A Delsarte–Yudin test of the mirrors of the reflection group G(3, 3, 4) as a ground state of 1/r⁶ on ℂP³

N = 18 pure states of a system with 4 levels act as classical particles. Unit vectors x and y have the distance r = √(1 − |⟨x,y⟩|²). The energy E sums 1/r⁶ over all 153 pairs, and E₀ is its minimum. The candidate is the states (|i⟩ − ω|j⟩)/√2 with i < j and ω³ = 1.

Bounds are rounded outwards (lower ones down, upper ones up). Unlike other decimals, differences from a bound (also as percentages) use its printed value.

On the same two levels, the other phases give |1 + ω|²/4 = 1/4, 1/4. The 12 states that share one level give 1/4, and the rest are orthogonal.

With t = |⟨x,y⟩|², a pair has f(t) = 1/(1 − t)³. The zonal polynomials of ℂP³ are P₁ = (4t − 1)/3, P₂ = (15t² − 10t + 1)/6, P₃ = (56t³ − 63t² + 18t − 1)/10, … Decimals are calculated from unrounded values, and then rounded.
t | partners n | f | P₁ | P₂ | P₃
0 | 3 | 1 | −1/3 | 1/6 | −1/10
1/4 | 14 | 64/27 | 0 | −3/32 | 7/160
So E/N = ½ Σ n f = 977/54. The candidate's structure factors S_k = 1 + Σ n P_k are S₁ = 0, S₂ = 3/16, S₃ = 21/16, so it's a 1-design. Any configuration's S_k are sums of squares, and for h = Σ c_k P_k,
2E/N = 18c₀ − h(1) + Σ n (f − h) + Σ_(k≥1) c_k S_k.
A bound needs h ≤ f and c₁, c₂, … ≥ 0.

Interpolating f at its own 0, 1/4, 1/4 gives Newton coefficients 1, 148/27, 16, and h = 401/135 + (82/9) P₁ + (32/5) P₂. It proves E₀/N ≥ 17.492, and misses the candidate by (c₂S₂)/2 ≈ 0.60.

In an ideal 2-design, the 17 partners would have Σt = 7/2, Σt² = 4/5. Radau quadrature puts them at 0 and the root of 35t − 8, with weights 1.69, 15.31. The divided differences of f at 0, 8/35, 8/35 are
order 0: 1, 42875/19683, 42875/19683
order 1: 101465/19683, 8.47107
order 2: 14.508
Newton's products expand as
t = 1/4 + (3/4) P₁
t(t − 8/35) = 3/70 + (23/70) P₁ + (2/5) P₂
So h = 687451/236196 + 8.63313 P₁ + 5.8032 P₂. The slack f − h = (1225/177147)t(t − 8/35)²(3214 − 5069t + 2098t²)/(1 − t)³ is nonnegative on [0, 1). Hence E₀/N ≥ (18c₀ − h(1))/2 = (18 × 687451/236196 − 341438/19683)/2, and
17.521 ≤ E₀/N ≤ 18.093.

These bounds differ by 0.572, which is 3.2% of the upper bound. Of the slack, 4.8% comes from t = 1/4 and 95.2% from S₂. The candidate is not a ground state: numerical descent reaches a verified E/N ≤ 17.644, which is below the candidate's E/N by 0.449, or 78% of the gap. So 17.521 ≤ E₀/N ≤ 17.644.

Lower degrees give 16.9 (degree 1, contacts at 0.206).